Hydrogen in a hard sphere with a cubic field

In atomic units and without spin, H = ½p² − 1/r + 0.0005(x⁴ + y⁴ + z⁴ − 3x²y² − 3y²z² − 3z²x²) in the continuum ball r < 6, with ψ = 0 at its wall. Enclose E, the lowest level with L_z ≡ 0 mod 4, odd parity in y and even parity in z. Levels are counted within that sector.

Bounds are rounded outwards (lower ones and floors down, upper ones up). Gaps come from the printed numbers.

Split off U = 0.0005(x⁴ + y⁴ + z⁴ − 3x²y² − 3y²z² − 3z²x²), which is at least −0.432 in the ball. The rest separates, and local energies bound its first levels:
level | orbital (m) | at least | with U = −0.432
1 | 5g (4) | 0.6875 | 0.2555
2 | 7i (4) | 1.3092 | 0.8772
3 | 6g (4) | 1.6100 | 1.1780
4 | 9l (4) | 2.0562 | 1.6242

Try f = r⁴(6 − r)Y(4, 4), where Y(ℓ, m) are normalized spherical harmonics with Condon–Shortley signs, taken real and going as sin mφ.
  (x⁴ + y⁴ + z⁴ − 3x²y² − 3y²z² − 3z²x²)Y(4, 4) = r⁴[(0.12587)Y(4, 4) − (4√65/143)Y(6, 4) + (5√17017/2431)Y(8, 8) + (0.088048)Y(8, 4)], and ⟨r⁴⟩ = 46332/85.
With ⟨½p²⟩ = 13/12 and ⟨1/r⟩ = 13/60, E ≤ 13/12 − 13/60 + 0.034306 ≤ 0.9010, and the variance is 0.7259. Temple's bound E ≥ ⟨H⟩ − variance/(ρ − ⟨H⟩) needs a floor ρ under level 2 but above ⟨H⟩, and 0.8772 is too low.

To raise it, replace U by sU − 0.432(1 − s), so that every level rises with s. A floor ρ for one level then stays valid at larger s. There, each negative root of (H − ρ)v = μ(H − ρ)²v in a basis gives a floor ρ + 1/μ for one of the levels below (Lehmann). With 100 polynomials, and each s chosen beforehand from their Ritz values:
s | floor used | new floors, from level 1 | seconds, given the matrices
0.95 | 1.6242 for level 4 | 0.6823, 1.2476, 1.6031 | 0.005
1 | 1.6031 for level 3 | 0.7045, 1.2670 | 0.004
With ρ = 1.2670 as the floor for level 2, the single function f gives E ≥ 0.90097 − 0.7259/0.3660 ≥ −1.1. Two orthogonal functions, each normalized, do better:
function | row of H | row of H² | coefficient
r⁴(6 − r)Y(4, 4) | 0.90097, 0.53605 | 1.53769, 3.36340 | 15
r⁴(6 − r)(r − 33/7)Y(4, 4) | 0.53605, 2.26665 | 3.36340, 11.86976 | −4
That mixture has ⟨H⟩ ≈ 174.65865/241 ≈ 0.72472, ⟨H²⟩ ≈ 132.28841/241 ≈ 0.54891 and variance 0.0237, so 0.681 ≤ E ≤ 0.725.

Lehmann's lower bound is Temple's for the best mixture. Here it and Ritz's upper bound use polynomials in r, x, y and z that vanish at the wall, and Δ ≈ 0.562 is the distance to level 2.
degree | functions | Lehmann from 0.8772 | Lehmann from 1.2670 | Ritz | gap/Δ | seconds, given the matrices
5 | 1 | no bound | −1.1 | 1.0 | 3.7 | 0.003
6 | 2 | 0.58 | 0.683 | 0.716 | 0.059 | 0.005
7 | 4 | 0.675 | 0.6998 | 0.7084 | 0.015 | 0.005
8 | 6 | 0.685 | 0.7005 | 0.7070 | 0.012 | 0.004
9 | 10 | 0.690 | 0.7019 | 0.7055 | 0.0064 | 0.003
11 | 20 | 0.70427 | 0.704512 | 0.704551 | 6.9e-5 | 0.005
13 | 35 | 0.704491 | 0.704528 | 0.704541 | 2.3e-5 | 0.008
15 | 56 | 0.70453893 | 0.70453930 | 0.70453944 | 2.5e-7 | 0.005

The best function has ⟨x⁴ + y⁴ + z⁴ − 3x²y² − 3y²z² − 3z²x²⟩ ≈ 21.2 (f has 68.6), and its largest weights are 0.9920 on Y(4, 4), 0.0063 on Y(6, 4), 0.0015 on Y(8, 8), 1.4e-4 on Y(8, 4) and 7.3e-6 on Y(10, 8) (uncertified).

Scaling the applied field:
factor | steps in s | level 2's floor before | after | lower | upper
0.1 | 0 | 1.2660 | 1.2660 | 0.689806 | 0.689807
0.3 | 1 | 1.1796 | 1.2972 | 0.693975 | 0.693976
0.7 | 1 | 1.0068 | 1.2802 | 0.700780 | 0.700781
1 | 2 | 0.8772 | 1.2670 | 0.704539 | 0.704540
1.3 | 2 | 0.7476 | 1.2535 | 0.707133 | 0.707134